What an optimal T2′ certificate looks like

Example 1: SeO at 2.15 Å (singlet), in 6-31G

SeO, with its nuclei 2.15 Å apart along z. We keep 12 electrons in 21 localized RHF/6-31G orbitals, and freeze 30 core electrons. Filled in Hartree–Fock: 1 = s(Se), 2 = px(Se), 3 = σ(Se–O), 4 = πy(Se–O), 5 = s(O), 6 = px(O). Empty: 7 = σ*(Se–O), 8 = πy*(Se–O). Outer (empty, and beyond the valence shells): 9–17 = s, px, py, pz, dxy, dyz, dz², dxz, dx²−y² on Se; 18–21 = s, px, py, pz on O.

H is the Hamiltonian in these orbitals, defined by its integrals rounded to doubles, and E₀ is its lowest singlet energy, in this finite basis and not the continuum. Energies are in millihartree, measured from the Hartree–Fock energy, rounded to −2474.08926 hartree. Hartree–Fock means the solution that our iterations reach, which need not be the lowest. Bounds are proved, rounding errors included, and other numbers are only computed. The bounds are rounded outwards, and the windows between them come from the printed numbers. A solve can stop short of its optimum, usually by under 0.1 millihartree, so two solves of the same program can differ slightly.

A lower bound L comes from a semidefinite program that writes H − L as a sum of squares, plus terms that vanish at this electron number and spin. The P, Q and G conditions supply the squares O†O in which O is a sum of terms a_p a_q (P), of terms a†_p a†_q (Q), or of terms a†_p a_q and a constant (G). The T2′ condition supplies (C + u)†(C + u) + (C + v)(C + v)†, whose three-body parts cancel. Here C is a sum of cubic terms a†_p a_q a_r, and u and v are sums of single annihilators. We use the doublet part of T2′, in which C has spin ½ and is a sum of terms E_pq a_r, where E_pq = a†_p↑ a_q↑ + a†_p↓ a_q↓. The dual program minimizes the energy over one- and two-electron density matrices that give the vanishing terms a zero mean and no allowed square a negative one. No real state need have these relaxed density matrices. A square's mean is a quadratic form in its coefficients, so each condition says that this form's matrix has no negative eigenvalue. To write it, we normal-order the terms with respect to Hartree–Fock, and count distinct products of spin-orbital operators as orthonormal.

An upper bound comes from a trial state, for which we try two or more choices of orbitals and starting point, suggested by a rough solve with T2′, and keep the most promising. Apart from the bound, we compute the state's second-order perturbation correction, from a random sample of its terms if there are too many to sum. After the rough solve, each solve starts near the trial state's density matrices or from an earlier solution, so a relaxed value that hardly affects the lower bound can stay too close to the trial state's.

A selected-CI trial state of about 500,000 determinants in atom-centred orbitals gives E₀ ≤ −300.7, and second-order perturbation theory would lower its energy by 0.18. P, Q and G give E₀ ≥ −360.1, so the window between the bounds is 59.4 wide. Adding T2′ gives E₀ ≥ −310.3, a window of 9.6.

Where the energy is. The pair energy of two occupied orbitals is the mean of the terms of H that move an electron from each into the empty orbitals.
pair (a selection) | in the trial state | relaxed, with P, Q and G | relaxed, with T2′ too
3,3: σ(Se–O), σ(Se–O) | −35.5 | −38.1 | −35.1
3,4: σ(Se–O), πy(Se–O) | −27.0 | −37.8 | −30.9
3,5: σ(Se–O), s(O) | −10.1 | −11.7 | −10.0
3,6: σ(Se–O), px(O) | −11.3 | −13.7 | −11.6
4,4: πy(Se–O), πy(Se–O) | −4.5 | −21.1 | −21.5
4,5: πy(Se–O), s(O) | −7.5 | −10.4 | −7.8
5,5: s(O), s(O) | −7.0 | −9.8 | −7.6
5,6: s(O), px(O) | −8.1 | −11.6 | −8.4

Where the slack is. The certificate isn't unique, since a conserved quantity such as N̂ times an annihilator can be moved between C and u and v. We move all of those out of C, which makes its coefficients traceless. A block's weight is the sum of its squared coefficients, its rank counts its orthogonal squares that weigh over 1 millihartree, and its slack is the mean of its squares in the trial state. The slacks add up to the window, apart from rounding. A spin multiplet of squares counts once in the rank, and in full in the weight. With T2′, the ranks can depend on how many squares our solver starts with, and need not be what the optimum requires. With P, Q and G alone:
block | rank | weight | slack
singlet P | 119 | 27000 | 5.10
triplet P | 88 | 69000 | 6.07
singlet Q | 20 | 2100 | 9.12
triplet Q | 7 | 350 | 2.49
singlet G | 93 | 30000 | 26.68
triplet G | 56 | 19000 | 9.76
With T2′:
block | rank | weight | slack
singlet P | 44 | 7300 | 0.03
triplet P | 31 | 11000 | 0.05
singlet Q | 11 | 920 | 1.23
triplet Q | 2 | 15 | 0.05
singlet G | 22 | 3300 | 0.44
triplet G | 9 | 240 | 0.00
T2′ | 29 | 55000 | 7.67

Dressed annihilators. The Hartree–Fock state is annihilated by a_s if s is empty and by a†_s if s is filled. So call a_s the leading term of s, in u if s is empty and in v if it is filled. Let Z be the Gram matrix of the T2′ squares' coefficients, shared equally between the two spins, and let W be its block on the leading terms. Column s of Z W⁻¹ defines a square τ_s with the coefficient 1 on the leading term of s and 0 on the other leading terms. Here W is nearly singular, so in forming the τ_s we don't count the leading terms of 2 and 8. With no repulsion, W could be f − μ on the empty orbitals and μ − f on the filled ones, for the Fock matrix f and a Fermi level μ. The table compares them, for the valence orbitals and one outer orbital of each type. It then gives, in thousandths, the trial state's mean of the leading term's square alone (n_s or 1 − n_s, for one spin), its mean of τ_s, and the mean of τ_s at the relaxed density matrices of P, Q and G, where a negative value is a violation. We start the solver with each W_ss near |f_ss − μ|. We stop it once the bound has settled, so a W_ss that hardly affects the bound can still be well off its optimal value.
orbital (a selection) | f_ss | W_ss | leading term alone | τ_s | τ_s, relaxed
1 s(Se) | −857 | 312 | 10.7 | 0.50 | −8.5
2 px(Se) | −409 | 17 | 264.4 | – | –
3 σ(Se–O) | −583 | 167 | 76.6 | 6.66 | −35.2
4 πy(Se–O) | −404 | 28 | 111.5 | 15.30 | −25.0
5 s(O) | −1160 | 368 | 9.3 | 2.80 | −13.6
6 px(O) | −534 | 26 | 246.8 | 18.75 | −32.8
7 σ*(Se–O) | 36 | 42 | 82.6 | 16.84 | −56.9
8 πy*(Se–O) | −98 | 2 | 598.7 | – | –
9 outer s(Se) | 316 | 317 | 3.1 | 0.17 | −0.8
10 outer px(Se) | 400 | 394 | 4.2 | 0.19 | −2.1
13 outer dxy(Se) | 3946 | 3500 | 0.1 | 0.01 | −0.1
18 outer s(O) | 1404 | 1173 | 5.0 | 0.29 | −2.3
19 outer px(O) | 1161 | 985 | 6.7 | 0.24 | −3.4

Off the diagonal:
orbitals (a selection) | f_st | W_st
3,5 (occupied) | −219 | 124
1,3 (occupied) | −124 | 68
2,6 (occupied) | −36 | 19
1,5 (occupied) | −16 | 6
15,21 (empty) | 221 | 161
15,18 (empty) | −173 | −121
7,21 (empty) | −112 | −55
18,21 (empty) | −95 | −80

Double excitations. If the state has the amplitude t on the excitation i↑ j↓ → a↑ b↓, then to first order τ_a needs the term −t E_bj a_i and τ_i the term t E_jb a_a, in order to vanish on it. First-order perturbation theory with the diagonal of f gives t = −(ai|bj)/Δ, where Δ = f_aa + f_bb − f_ii − f_jj. The trial state's counterpart is ⟨a†_a↑ a†_b↓ a_j↓ a_i↑⟩.
i,j → a,b (a selection) | (ai|bj) | Δ | first-order t | trial state | coefficient in τ_a | in τ_i
1,1 → 7,7: s(Se), s(Se) → σ*(Se–O), σ*(Se–O) | 54 | 1786 | −0.030 | −0.037 | 0.020 | −0.056
1,1 → 9,9: s(Se), s(Se) → outer s(Se), outer s(Se) | 34 | 2346 | −0.014 | −0.017 | 0.017 | −0.013
1,2 → 9,10: s(Se), px(Se) → outer s(Se), outer px(Se) | 35 | 1982 | −0.018 | −0.017 | 0.024 | −0.016
1,3 → 7,7: s(Se), σ(Se–O) → σ*(Se–O), σ*(Se–O) | −16 | 1512 | 0.011 | 0.041 | −0.053 | 0.051
2,2 → 10,10: px(Se), px(Se) → outer px(Se), outer px(Se) | 50 | 1618 | −0.031 | −0.020 | 0.044 | –
3,3 → 7,7: σ(Se–O), σ(Se–O) → σ*(Se–O), σ*(Se–O) | 168 | 1238 | −0.136 | −0.185 | 0.313 | −0.224
3,4 → 7,8: σ(Se–O), πy(Se–O) → σ*(Se–O), πy*(Se–O) | 144 | 925 | −0.156 | −0.055 | 0.365 | −0.283
3,4 → 7,20: σ(Se–O), πy(Se–O) → σ*(Se–O), outer py(O) | 59 | 2207 | −0.027 | −0.017 | 0.011 | −0.013
3,5 → 7,7: σ(Se–O), s(O) → σ*(Se–O), σ*(Se–O) | −6 | 1815 | 0.003 | 0.033 | −0.077 | 0.066
3,5 → 7,18: σ(Se–O), s(O) → σ*(Se–O), outer s(O) | 79 | 3183 | −0.025 | −0.023 | 0.023 | −0.025
3,6 → 7,19: σ(Se–O), px(O) → σ*(Se–O), outer px(O) | 92 | 2314 | −0.040 | −0.023 | 0.045 | −0.041
4,3 → 7,8: πy(Se–O), σ(Se–O) → σ*(Se–O), πy*(Se–O) | 15 | 925 | −0.016 | −0.044 | 0.099 | −0.073
4,4 → 7,7: πy(Se–O), πy(Se–O) → σ*(Se–O), σ*(Se–O) | 17 | 880 | −0.019 | −0.020 | 0.016 | −0.028
4,4 → 20,20: πy(Se–O), πy(Se–O) → outer py(O), outer py(O) | 83 | 3176 | −0.026 | −0.022 | 0.031 | 0.015
5,3 → 18,21: s(O), σ(Se–O) → outer s(O), outer pz(O) | −70 | 4432 | 0.016 | 0.017 | −0.020 | 0.018
5,4 → 18,20: s(O), πy(Se–O) → outer s(O), outer py(O) | 80 | 4152 | −0.019 | −0.019 | 0.023 | −0.017
5,5 → 7,7: s(O), s(O) → σ*(Se–O), σ*(Se–O) | 68 | 2392 | −0.028 | −0.026 | 0.055 | −0.088
5,5 → 18,18: s(O), s(O) → outer s(O), outer s(O) | 100 | 5128 | −0.020 | −0.023 | 0.021 | −0.023
5,6 → 18,19: s(O), px(O) → outer s(O), outer px(O) | 111 | 4259 | −0.026 | −0.022 | 0.033 | −0.020
6,3 → 19,21: px(O), σ(Se–O) → outer px(O), outer pz(O) | −77 | 3563 | 0.022 | 0.016 | −0.024 | −0.008
6,6 → 19,19: px(O), px(O) → outer px(O), outer px(O) | 154 | 3390 | −0.045 | −0.027 | 0.055 | 0.021

Other terms. These are the largest coefficients of E_pq a_r in some of the τ_s. Before each we give the integral (sr|pq), to which its product with a†_s contributes.

τ_4, led by πy(Se–O):
p,q,r | (sr|pq) | coefficient
5,8,5: s(O), πy*(Se–O), s(O) | −74 | 0.80
5,5,8: s(O), s(O), πy*(Se–O) | −266 | 0.74
5,4,5: s(O), πy(Se–O), s(O) | 83 | −0.68
1,8,1: s(Se), πy*(Se–O), s(Se) | 44 | −0.62
18,20,5: outer s(O), outer py(O), s(O) | 76 | −0.62
18,18,8: outer s(O), outer s(O), πy*(Se–O) | −177 | 0.62
18,8,18: outer s(O), πy*(Se–O), outer s(O) | −19 | 0.46
1,1,8: s(Se), s(Se), πy*(Se–O) | 103 | −0.45

τ_6, led by px(O):
p,q,r | (sr|pq) | coefficient
5,6,5: s(O), px(O), s(O) | 152 | −1.17
5,5,6: s(O), s(O), px(O) | 765 | −0.91
18,18,6: outer s(O), outer s(O), px(O) | 598 | −0.80
18,19,5: outer s(O), outer px(O), s(O) | 102 | −0.70
18,6,18: outer s(O), px(O), outer s(O) | 43 | −0.63
1,2,1: s(Se), px(Se), s(Se) | −2 | −0.59
9,9,2: outer s(Se), outer s(Se), px(Se) | 0 | −0.41
1,1,2: s(Se), s(Se), px(Se) | −3 | −0.41

How the squares rebuild H. The term a†_s↑ a†_p↓ a_q↓ a_r↑ has the coefficient (sr|pq) in H. The T2′ squares supply it through products of a cubic term with a single operator from u or v, which can carry any of the four indices, and through products of two cubic terms. Up to rounding, the parts in each row add up to the integral.
integral (a selection) | value | single s | single r | single p | single q | two cubic terms | P | Q and G
(1,2|1,2) | 94 | 19 | 1 | 19 | 1 | −4 | 0 | 57
(3,7|3,7) | 168 | 32 | 11 | 32 | 11 | 50 | 0 | 33
(3,7|21,7) | 97 | 0 | −1 | 35 | −1 | 31 | 0 | 33
(4,5|18,20) | 76 | 16 | 9 | 34 | −2 | 19 | 0 | 1
(4,8|4,8) | 181 | 11 | 2 | 11 | 2 | 116 | 0 | 40
(5,6|5,6) | 152 | 73 | 2 | 73 | 2 | 7 | 0 | −4
(5,6|18,19) | 102 | 54 | 4 | 5 | 18 | 17 | 3 | 0
(6,19|7,21) | 90 | 0 | 34 | 0 | 31 | 6 | 0 | 19
(7,21|7,21) | 94 | 0 | 37 | 0 | 37 | 1 | 5 | 12
(18,19|18,19) | 86 | 1 | 14 | 1 | 14 | −3 | 60 | 0

Example 2: CSe at 1.90 Å (singlet), in 6-31G

The definitions and methods carry over from above, with every symbol now referring to this example.

CSe, with its nuclei 1.90 Å apart along z. We keep 10 electrons in 21 localized RHF/6-31G orbitals, and freeze 30 core electrons. Filled in Hartree–Fock: 1 = s(C), 2 = σ(C–Se), 3 = πx(C–Se), 4 = πy(C–Se), 5 = s(Se). Empty: 6 = σ*(C–Se), 7 = πx*(C–Se), 8 = πy*(C–Se). Outer (empty, and beyond the valence shells): 9–12 = s, px, py, pz on C; 13–21 = s, px, py, pz, dxy, dyz, dz², dxz, dx²−y² on Se.

Energies are in millihartree, measured from the Hartree–Fock energy, rounded to −2437.19631 hartree.

A selected-CI trial state of about 1 million determinants in localized orbitals gives E₀ ≤ −185.9, and second-order perturbation theory would lower its energy by 0.03. P, Q and G give E₀ ≥ −227.6, so the window between the bounds is 41.7 wide. Adding T2′ gives E₀ ≥ −188.5, a window of 2.6.

Where the energy is.
pair (a selection) | in the trial state | relaxed, with P, Q and G | relaxed, with T2′ too
1,1: s(C), s(C) | −23.0 | −30.1 | −23.3
2,2: σ(C–Se), σ(C–Se) | −12.2 | −15.7 | −12.5
2,4: σ(C–Se), πy(C–Se) | −20.4 | −23.5 | −20.5
3,4: πx(C–Se), πy(C–Se) | −22.8 | −27.5 | −22.9
4,4: πy(C–Se), πy(C–Se) | −14.8 | −17.1 | −14.9
4,5: πy(C–Se), s(Se) | −6.2 | −8.5 | −6.3
5,5: s(Se), s(Se) | −6.0 | −10.0 | −6.1

Where the slack is. With P, Q and G alone:
block | rank | weight | slack
singlet P | 136 | 29000 | 4.93
triplet P | 105 | 64000 | 3.52
singlet Q | 12 | 1400 | 4.87
triplet Q | 1 | 130 | 0.48
singlet G | 80 | 29000 | 19.44
triplet G | 50 | 17000 | 8.36
With T2′:
block | rank | weight | slack
singlet P | 61 | 8800 | 0.03
triplet P | 46 | 11000 | 0.02
singlet Q | 4 | 380 | 0.14
triplet Q | 0 | under 1 | 0.00
singlet G | 17 | 2200 | 0.17
triplet G | 2 | 140 | 0.01
T2′ | 26 | 53000 | 2.15

Dressed annihilators.
orbital (a selection) | f_ss | W_ss | leading term alone | τ_s | τ_s, relaxed
1 s(C) | −651 | 162 | 35.2 | 1.39 | −8.8
2 σ(C–Se) | −737 | 325 | 30.7 | 0.63 | −5.1
3 πx(C–Se) | −395 | 89 | 60.8 | 1.71 | −20.6
4 πy(C–Se) | −395 | 89 | 60.8 | 1.70 | −20.6
5 s(Se) | −765 | 354 | 9.5 | 0.28 | −8.2
6 σ*(C–Se) | 228 | 214 | 38.7 | 0.65 | −11.5
7 πx*(C–Se) | 38 | 44 | 67.0 | 2.50 | −30.6
8 πy*(C–Se) | 38 | 44 | 67.0 | 2.52 | −30.7
9 outer s(C) | 971 | 867 | 4.9 | 0.06 | −0.4
10 outer px(C) | 747 | 659 | 1.7 | 0.05 | −0.9
13 outer s(Se) | 339 | 320 | 3.7 | 0.06 | −0.4
14 outer px(Se) | 419 | 410 | 3.4 | 0.04 | −0.8
17 outer dxy(Se) | 4009 | 3743 | 0.1 | 0.00 | 0.0

Off the diagonal:
orbitals (a selection) | f_st | W_st
1,2 (occupied) | −191 | 146
2,5 (occupied) | −188 | 150
9,19 (empty) | −207 | −193
13,19 (empty) | 165 | 150
12,19 (empty) | −128 | −140
7,10 (empty) | −123 | −54

Double excitations.
i,j → a,b (a selection) | (ai|bj) | Δ | first-order t | trial state | coefficient in τ_a | in τ_i
1,1 → 6,6: s(C), s(C) → σ*(C–Se), σ*(C–Se) | 39 | 1758 | −0.022 | −0.032 | 0.044 | −0.048
1,1 → 8,8: s(C), s(C) → πy*(C–Se), πy*(C–Se) | 86 | 1378 | −0.062 | −0.091 | 0.100 | −0.170
1,1 → 9,9: s(C), s(C) → outer s(C), outer s(C) | 69 | 3244 | −0.021 | −0.026 | 0.030 | −0.014
1,1 → 9,12: s(C), s(C) → outer s(C), outer pz(C) | −43 | 3072 | 0.014 | 0.019 | −0.023 | 0.013
1,4 → 6,8: s(C), πy(C–Se) → σ*(C–Se), πy*(C–Se) | −12 | 1312 | 0.009 | 0.025 | −0.045 | 0.034
2,1 → 6,9: σ(C–Se), s(C) → σ*(C–Se), outer s(C) | −49 | 2587 | 0.019 | 0.019 | −0.021 | 0.021
2,2 → 6,6: σ(C–Se), σ(C–Se) → σ*(C–Se), σ*(C–Se) | 125 | 1930 | −0.065 | −0.073 | 0.087 | −0.083
2,4 → 6,8: σ(C–Se), πy(C–Se) → σ*(C–Se), πy*(C–Se) | 82 | 1398 | −0.059 | −0.067 | 0.063 | −0.073
2,5 → 6,6: σ(C–Se), s(Se) → σ*(C–Se), σ*(C–Se) | −17 | 1958 | 0.009 | 0.019 | −0.027 | 0.032
3,1 → 7,9: πx(C–Se), s(C) → πx*(C–Se), outer s(C) | −37 | 2055 | 0.018 | 0.020 | −0.013 | 0.025
3,2 → 6,7: πx(C–Se), σ(C–Se) → σ*(C–Se), πx*(C–Se) | 11 | 1398 | −0.008 | −0.022 | 0.012 | −0.020
3,3 → 7,7: πx(C–Se), πx(C–Se) → πx*(C–Se), πx*(C–Se) | 91 | 866 | −0.105 | −0.134 | 0.104 | −0.135
3,4 → 7,8: πx(C–Se), πy(C–Se) → πx*(C–Se), πy*(C–Se) | 73 | 866 | −0.084 | −0.086 | 0.088 | −0.114
3,4 → 14,15: πx(C–Se), πy(C–Se) → outer px(Se), outer py(Se) | 29 | 1628 | −0.018 | −0.017 | 0.023 | −0.014
4,3 → 7,8: πy(C–Se), πx(C–Se) → πx*(C–Se), πy*(C–Se) | 9 | 866 | −0.010 | −0.036 | 0.011 | −0.019
4,4 → 6,6: πy(C–Se), πy(C–Se) → σ*(C–Se), σ*(C–Se) | 17 | 1246 | −0.014 | −0.016 | 0.024 | −0.018
4,4 → 8,15: πy(C–Se), πy(C–Se) → πy*(C–Se), outer py(Se) | 19 | 1247 | −0.015 | −0.016 | 0.012 | −0.015
4,4 → 15,15: πy(C–Se), πy(C–Se) → outer py(Se), outer py(Se) | 39 | 1628 | −0.024 | −0.023 | 0.032 | −0.016
5,3 → 6,7: s(Se), πx(C–Se) → σ*(C–Se), πx*(C–Se) | −19 | 1426 | 0.013 | 0.017 | −0.024 | 0.024
5,4 → 13,15: s(Se), πy(C–Se) → outer s(Se), outer py(Se) | 29 | 1918 | −0.015 | −0.017 | 0.019 | −0.009
5,5 → 6,6: s(Se), s(Se) → σ*(C–Se), σ*(C–Se) | 51 | 1986 | −0.026 | −0.025 | 0.036 | −0.042
5,5 → 13,13: s(Se), s(Se) → outer s(Se), outer s(Se) | 37 | 2208 | −0.017 | −0.020 | 0.020 | −0.014

Other terms.

τ_5, led by s(Se):
p,q,r | (sr|pq) | coefficient
17,17,5: outer dxy(Se), outer dxy(Se), s(Se) | 584 | −0.10
21,21,5: outer dx²−y²(Se), outer dx²−y²(Se), s(Se) | 584 | −0.10
1,1,5: s(C), s(C), s(Se) | 200 | 0.10
19,19,5: outer dz²(Se), outer dz²(Se), s(Se) | 585 | −0.10
20,20,5: outer dxz(Se), outer dxz(Se), s(Se) | 586 | −0.10
18,18,5: outer dyz(Se), outer dyz(Se), s(Se) | 586 | −0.10
13,15,4: outer s(Se), outer py(Se), πy(C–Se) | 44 | −0.09
13,14,3: outer s(Se), outer px(Se), πx(C–Se) | 44 | −0.09

τ_7, led by πx*(C–Se):
p,q,r | (sr|pq) | coefficient
1,7,1: s(C), πx*(C–Se), s(C) | 86 | 0.46
9,10,1: outer s(C), outer px(C), s(C) | 65 | 0.44
1,1,3: s(C), s(C), πx(C–Se) | 137 | 0.35
1,3,1: s(C), πx(C–Se), s(C) | 39 | 0.32
9,1,10: outer s(C), s(C), outer px(C) | 67 | 0.27
1,1,7: s(C), s(C), πx*(C–Se) | 501 | 0.26
9,9,3: outer s(C), outer s(C), πx(C–Se) | 85 | 0.24
10,9,1: outer px(C), outer s(C), s(C) | 65 | 0.23

τ_9, led by outer s(C):
p,q,r | (sr|pq) | coefficient
10,7,1: outer px(C), πx*(C–Se), s(C) | 67 | 0.04
11,8,1: outer py(C), πy*(C–Se), s(C) | 67 | 0.04
8,8,1: πy*(C–Se), πy*(C–Se), s(C) | −91 | −0.03
7,7,1: πx*(C–Se), πx*(C–Se), s(C) | −91 | −0.03
9,1,1: outer s(C), s(C), s(C) | 69 | 0.03
8,1,11: πy*(C–Se), s(C), outer py(C) | 65 | 0.03
7,1,10: πx*(C–Se), s(C), outer px(C) | 65 | 0.03
6,12,1: σ*(C–Se), outer pz(C), s(C) | 44 | 0.03

τ_13, led by outer s(Se):
p,q,r | (sr|pq) | coefficient
5,5,5: s(Se), s(Se), s(Se) | −84 | −0.04
20,13,14: outer dxz(Se), outer s(Se), outer px(Se) | −6 | −0.04
18,13,15: outer dyz(Se), outer s(Se), outer py(Se) | −6 | −0.04
15,4,13: outer py(Se), πy(C–Se), outer s(Se) | −28 | 0.03
14,3,13: outer px(Se), πx(C–Se), outer s(Se) | −28 | 0.03
20,14,13: outer dxz(Se), outer px(Se), outer s(Se) | −5 | −0.03
18,15,13: outer dyz(Se), outer py(Se), outer s(Se) | −5 | −0.03
17,17,5: outer dxy(Se), outer dxy(Se), s(Se) | −135 | −0.03

How the squares rebuild H.
integral (a selection) | value | single s | single r | single p | single q | two cubic terms | P | Q and G
(1,4|9,11) | 31 | 12 | 8 | −1 | −2 | 12 | 2 | 0
(1,7|9,10) | 65 | 26 | 12 | 3 | −3 | 20 | 7 | 0
(2,4|2,4) | 29 | 2 | 1 | 2 | 1 | 5 | 0 | 17
(2,5|6,5) | −30 | 1 | −12 | −3 | −10 | 1 | 0 | −7
(2,6|2,6) | 125 | 22 | 21 | 22 | 21 | 21 | 0 | 16
(2,6|7,10) | −67 | −11 | −12 | 1 | −24 | −10 | 0 | −11
(3,5|3,5) | 65 | 1 | 12 | 1 | 12 | −1 | 0 | 40
(3,5|13,14) | 44 | 15 | 11 | 8 | −1 | 8 | 0 | 3
(4,5|8,5) | −39 | 0 | −12 | −1 | −13 | −3 | 0 | −9
(4,8|4,8) | 91 | 14 | 6 | 14 | 6 | 39 | 1 | 12
(7,10|7,10) | 94 | −1 | 37 | −1 | 37 | 5 | 5 | 10
(7,10|8,11) | 74 | 0 | 30 | 0 | 30 | 4 | 1 | 10

Example 3: nitrous acid, in 6-31G

The definitions and methods carry over from above, with every symbol now referring to this example.

Nitrous acid (HNO₂, SMILES ON=O, with its heavy atoms numbered from the left). Its nuclei are fixed at these points, in Å:
O1 −0.062 −1.063 0
N 0.503 0.141 0
O3 −0.247 1.07 0
H −1.048 −1.043 0
We keep 18 electrons in 26 localized RHF/6-31G orbitals, and freeze 6 core electrons. Filled in Hartree–Fock: 1 = sp(O1), 2 = pz(O1), 3 = σ(O1–N), 4 = σ(O1–H), 5 = sp(N), 6 = σ(N–O3), 7 = πz(N–O3), 8 = sp(O3), 9 = p(O3). Empty: 10 = σ*(O1–N), 11 = σ*(O1–H), 12 = σ*(N–O3), 13 = πz*(N–O3). Outer (empty, and beyond the valence shells): 14–17 = s, px, py, pz on O1; 18–21 = s, px, py, pz on N; 22–25 = s, px, py, pz on O3; 26 = s on H.

Energies are in millihartree, measured from the Hartree–Fock energy, rounded to −204.51912 hartree.

A selected-CI trial state of about 2 million determinants in localized orbitals gives E₀ ≤ −387.0, and second-order perturbation theory would lower its energy by 3.8. P, Q and G give E₀ ≥ −493.2, so the window between the bounds is 106.2 wide. Adding T2′ gives E₀ ≥ −394.5, a window of 7.5.

Where the energy is.
pair (a selection) | in the trial state | relaxed, with P, Q and G | relaxed, with T2′ too
2,3: pz(O1), σ(O1–N) | −21.1 | −25.7 | −21.7
3,3: σ(O1–N), σ(O1–N) | −19.4 | −24.7 | −19.7
4,4: σ(O1–H), σ(O1–H) | −18.4 | −23.9 | −18.7
6,7: σ(N–O3), πz(N–O3) | −29.9 | −33.9 | −30.3
7,7: πz(N–O3), πz(N–O3) | −30.6 | −34.3 | −30.6
7,9: πz(N–O3), p(O3) | −19.3 | −23.1 | −19.8

Where the slack is. With P, Q and G alone:
block | rank | weight | slack
singlet P | 142 | 10000 | 7.50
triplet P | 103 | 25000 | 9.98
singlet Q | 33 | 3400 | 9.10
triplet Q | 11 | 1600 | 4.25
singlet G | 165 | 36000 | 57.43
triplet G | 99 | 14000 | 17.86
With T2′:
block | rank | weight | slack
singlet P | 62 | 4400 | 0.07
triplet P | 40 | 2600 | 0.01
singlet Q | 6 | 750 | 0.14
triplet Q | 0 | under 1 | 0.00
singlet G | 15 | 3400 | 1.32
triplet G | 9 | 120 | 0.00
T2′ | 27 | 43000 | 5.94

Dressed annihilators.
orbital (a selection) | f_ss | W_ss | leading term alone | τ_s | τ_s, relaxed
1 sp(O1) | −834 | 397 | 10.0 | 0.41 | −5.4
2 pz(O1) | −614 | 214 | 22.2 | 1.13 | −12.3
3 σ(O1–N) | −1092 | 659 | 19.4 | 0.43 | −7.9
4 σ(O1–H) | −1105 | 685 | 13.2 | 0.25 | −5.4
5 sp(N) | −728 | 294 | 17.2 | 0.81 | −5.9
6 σ(N–O3) | −1362 | 888 | 14.2 | 0.27 | −6.1
7 πz(N–O3) | −634 | 280 | 42.5 | 0.84 | −15.1
8 sp(O3) | −997 | 541 | 8.8 | 0.32 | −6.4
9 p(O3) | −597 | 179 | 17.1 | 0.81 | 1.2
10 σ*(O1–N) | 456 | 327 | 27.3 | 0.59 | −15.5
11 σ*(O1–H) | 452 | 359 | 15.4 | 0.40 | −4.9
12 σ*(N–O3) | 679 | 527 | 17.5 | 0.35 | −9.6
13 πz*(N–O3) | 107 | 37 | 56.4 | 1.94 | −15.4
14 outer s(O1) | 1700 | 1552 | 2.9 | 0.07 | −0.6
15 outer px(O1) | 1356 | 1219 | 2.7 | 0.08 | −0.8
18 outer s(N) | 1102 | 1003 | 3.6 | 0.09 | −0.7
19 outer px(N) | 876 | 795 | 4.0 | 0.11 | −0.9
26 outer s(H) | 875 | 797 | 1.3 | 0.08 | −0.2

Off the diagonal:
orbitals (a selection) | f_st | W_st
6,8 (occupied) | −327 | 285
1,4 (occupied) | −265 | 239
3,4 (occupied) | −226 | 187
1,3 (occupied) | −194 | 166
11,26 (empty) | 359 | 287
18,22 (empty) | −179 | −175
14,18 (empty) | −167 | −162
11,14 (empty) | −149 | −120

Double excitations.
i,j → a,b (a selection) | (ai|bj) | Δ | first-order t | trial state | coefficient in τ_a | in τ_i
1,1 → 16,16: sp(O1), sp(O1) → outer py(O1), outer py(O1) | 74 | 4088 | −0.018 | −0.023 | 0.024 | −0.017
2,2 → 13,13: pz(O1), pz(O1) → πz*(N–O3), πz*(N–O3) | 54 | 1442 | −0.037 | −0.045 | 0.043 | −0.053
2,2 → 13,17: pz(O1), pz(O1) → πz*(N–O3), outer pz(O1) | 51 | 2475 | −0.021 | −0.023 | 0.021 | −0.020
2,2 → 17,17: pz(O1), pz(O1) → outer pz(O1), outer pz(O1) | 138 | 3508 | −0.039 | −0.041 | 0.045 | −0.015
3,2 → 10,13: σ(O1–N), pz(O1) → σ*(O1–N), πz*(N–O3) | −79 | 2269 | 0.035 | 0.041 | −0.037 | 0.044
3,2 → 10,17: σ(O1–N), pz(O1) → σ*(O1–N), outer pz(O1) | −82 | 3302 | 0.025 | 0.022 | −0.023 | 0.024
3,3 → 10,10: σ(O1–N), σ(O1–N) → σ*(O1–N), σ*(O1–N) | 203 | 3096 | −0.066 | −0.077 | 0.076 | −0.087
4,2 → 11,17: σ(O1–H), pz(O1) → σ*(O1–H), outer pz(O1) | −91 | 3311 | 0.027 | 0.026 | −0.024 | 0.026
4,4 → 11,11: σ(O1–H), σ(O1–H) → σ*(O1–H), σ*(O1–H) | 172 | 3114 | −0.055 | −0.072 | 0.058 | −0.070
5,5 → 10,10: sp(N), sp(N) → σ*(O1–N), σ*(O1–N) | 47 | 2368 | −0.020 | −0.028 | 0.033 | −0.039
5,5 → 13,13: sp(N), sp(N) → πz*(N–O3), πz*(N–O3) | 66 | 1670 | −0.040 | −0.053 | 0.051 | −0.090
5,5 → 18,18: sp(N), sp(N) → outer s(N), outer s(N) | 71 | 3660 | −0.019 | −0.023 | 0.024 | −0.013
5,5 → 19,19: sp(N), sp(N) → outer px(N), outer px(N) | 71 | 3208 | −0.022 | −0.027 | 0.028 | −0.013
6,6 → 12,12: σ(N–O3), σ(N–O3) → σ*(N–O3), σ*(N–O3) | 204 | 4082 | −0.050 | −0.057 | 0.054 | −0.062
6,7 → 12,13: σ(N–O3), πz(N–O3) → σ*(N–O3), πz*(N–O3) | 147 | 2782 | −0.053 | −0.051 | 0.053 | −0.061
7,7 → 13,13: πz(N–O3), πz(N–O3) → πz*(N–O3), πz*(N–O3) | 177 | 1482 | −0.119 | −0.142 | 0.119 | −0.162
7,7 → 25,25: πz(N–O3), πz(N–O3) → outer pz(O3), outer pz(O3) | 88 | 3628 | −0.024 | −0.021 | 0.028 | −0.016
8,8 → 13,13: sp(O3), sp(O3) → πz*(N–O3), πz*(N–O3) | 54 | 2208 | −0.024 | −0.023 | 0.024 | −0.041
9,7 → 10,13: p(O3), πz(N–O3) → σ*(O1–N), πz*(N–O3) | 55 | 1794 | −0.031 | −0.031 | 0.039 | −0.036
9,9 → 23,23: p(O3), p(O3) → outer px(O3), outer px(O3) | 93 | 3602 | −0.026 | −0.028 | 0.030 | −0.014

Other terms.

τ_2, led by pz(O1):
p,q,r | (sr|pq) | coefficient
17,17,2: outer pz(O1), outer pz(O1), pz(O1) | 621 | −0.21
1,1,2: sp(O1), sp(O1), pz(O1) | 698 | −0.20
1,1,13: sp(O1), sp(O1), πz*(N–O3) | −122 | 0.20
4,4,2: σ(O1–H), σ(O1–H), pz(O1) | 638 | −0.20
14,14,2: outer s(O1), outer s(O1), pz(O1) | 557 | −0.19
15,15,2: outer px(O1), outer px(O1), pz(O1) | 521 | −0.18
16,16,2: outer py(O1), outer py(O1), pz(O1) | 542 | −0.18
11,11,2: σ*(O1–H), σ*(O1–H), pz(O1) | 525 | −0.17

τ_7, led by πz(N–O3):
p,q,r | (sr|pq) | coefficient
8,8,13: sp(O3), sp(O3), πz*(N–O3) | −203 | 0.25
25,25,13: outer pz(O3), outer pz(O3), πz*(N–O3) | −145 | 0.20
9,9,13: p(O3), p(O3), πz*(N–O3) | −160 | 0.19
5,5,13: sp(N), sp(N), πz*(N–O3) | 158 | −0.18
22,22,13: outer s(O3), outer s(O3), πz*(N–O3) | −117 | 0.17
23,23,13: outer px(O3), outer px(O3), πz*(N–O3) | −123 | 0.17
24,24,13: outer py(O3), outer py(O3), πz*(N–O3) | −121 | 0.17
7,13,13: πz(N–O3), πz*(N–O3), πz*(N–O3) | 177 | −0.16

How the squares rebuild H.
integral (a selection) | value | single s | single r | single p | single q | two cubic terms | P | Q and G
(1,2|1,2) | 88 | 13 | 4 | 13 | 4 | 0 | 0 | 55
(4,11|15,11) | 76 | 17 | 3 | 19 | 0 | 8 | 6 | 23
(6,12|6,12) | 204 | 48 | 32 | 48 | 32 | 3 | 0 | 41
(7,8|13,8) | −63 | 0 | −25 | −2 | −27 | −5 | 0 | −4
(7,8|22,25) | 69 | 25 | 14 | 26 | −3 | 6 | 0 | 0
(7,13|7,13) | 177 | 47 | 6 | 47 | 6 | 42 | 1 | 30
(7,13|25,13) | −75 | −13 | 0 | −31 | −1 | −12 | 1 | −19
(8,9|8,9) | 125 | 21 | 8 | 21 | 8 | 2 | 0 | 63
(8,9|22,24) | 56 | 22 | 11 | 4 | 12 | 7 | 0 | 0
(11,26|11,26) | 100 | −4 | 10 | −4 | 10 | −6 | 91 | 3
(18,21|18,21) | 107 | 4 | 4 | 4 | 4 | 13 | 77 | 1